The spin of four strongly repelling electrons on an eight-dot piece of the triangular lattice

The dots, with one orbital each, lie on a triangular grid:

 1   2       3
   4   5   6
         7   8

The 11 nearest-neighbour bonds are 1–2, 4–5–6–7–8, 1–4, 2–4, 2–5, 3–6, 5–7 and 6–8. The Hamiltonian is H = −t Σ hᵢⱼ + U Σ nᵢ↑nᵢ↓, where hᵢⱼ = Σσ (c†ᵢσ cⱼσ + h.c.) hops along a bond. Here t = 1, so energies are in units of t.

This finite Hubbard model holds four electrons, and E(S) is its lowest energy with total spin S. Which spin does the ground state have at large U, and from which U on can that be proved?

Each U that suffices for the proof is rounded up, as are bounds marked ≤. Ratios come from the printed numbers.

The one-electron levels are −3.0549, −2.0820, −0.3269, 0, 1 (twice), 1.3949 and 2.0688. The fully polarized state fills the lowest four, for an energy of −5.4638 at any U. Let T be the hopping, P project on states with no doubly occupied dot, and Q = 1 − P. At U = ∞ only PTP is left.

S | multiplets in P | in Q | lowest of T | lowest of PTP
0 | 140 | 196 | −10.2738 | −6.5762
1 | 210 | 168 | −8.5187 | −6.2923
2 | 70 | 0 | −5.4638 | −5.4638

The singlet wins at U = ∞, and since that state feels no repulsion, its energy E* ≈ −6.5762 is an upper bound at every U. For another spin, let γ be the height of PTP above E*, and κ the depth of T below E*, so that Q(H − E*)Q ≥ U − κ. With B = QTP, the Schur complement shows that this spin lies above E* once U > κ + ‖B(PTP − E*)⁻¹B†‖, and more crudely once U > κ + ‖B‖²/γ. For S = 1 the crude value is about 1.9425 + 14.29/0.2839. Keeping all of QHQ gives the exact U at which the spin passes E*. Each value is rounded up and verified (0.08 s in all), and covers every larger U. S = 2 has no states in Q, and stays above E*.

S | κ | γ | ‖B‖² | U that suffices: crude | with the resolvent | with all of QHQ
1 | 1.9425 | 0.2839 | 14.29 | 52.3 | 39.2 | 33.6

So the ground state is a singlet for every U ≥ 33.6. The crude test asks for 1.56 times that, and the resolvent for 1.17 times. The singlet's own energy is lower at finite U, and an upper bound found at one U holds for all smaller U. Using it in place of E* extends the proof a step at a time.

from U | E(0) ≤ | first other spin to reach it | proved down to U
33.6 | −7.0226 | 1 | 10.9
10.9 | −7.7519 | 1 | 3.12
3.12 | −8.9878 | none | 0

Together these prove S = 0 for all U ≥ 0. Uncertified values of E(S) − E*, for the spins that depend on U, are:

U | S = 0 | S = 1
1 | −3.193 | −1.638
2 | −2.782 | −1.393
5 | −1.948 | −0.901
10 | −1.254 | −0.491
20 | −0.714 | −0.165
50 | −0.307 | 0.088
100 | −0.157 | 0.183

Other electron numbers N < 8 go the same way. Near ties at U = ∞ are left undecided.

N | E* | other S | κ | γ | ‖B‖² | U with the resolvent | with all of QHQ
2 | −5.2667 (S = 0) | 1 | −0.1298 | 0.1298 | 0.00 | 0 | 0
3 | −6.2165 (S = 1/2) | 3/2 | −0.7527 | 0.7527 | 0.00 | 0 | 0
5 | −6.1887 (S = 1/2) | 3/2 | 2.3300 | 0.6582 | 14.50 | 20.8 | 15.7
5 | the same | 5/2 | −1.7249 | 1.7249 | 0.00 | 0 | 0
6 | −4.826 (S = 0 or 1, within 0.01) | – | – | – | – | – | –
7 | −2.795 (S = 1/2 or 3/2, within 0.01) | – | – | – | – | – | –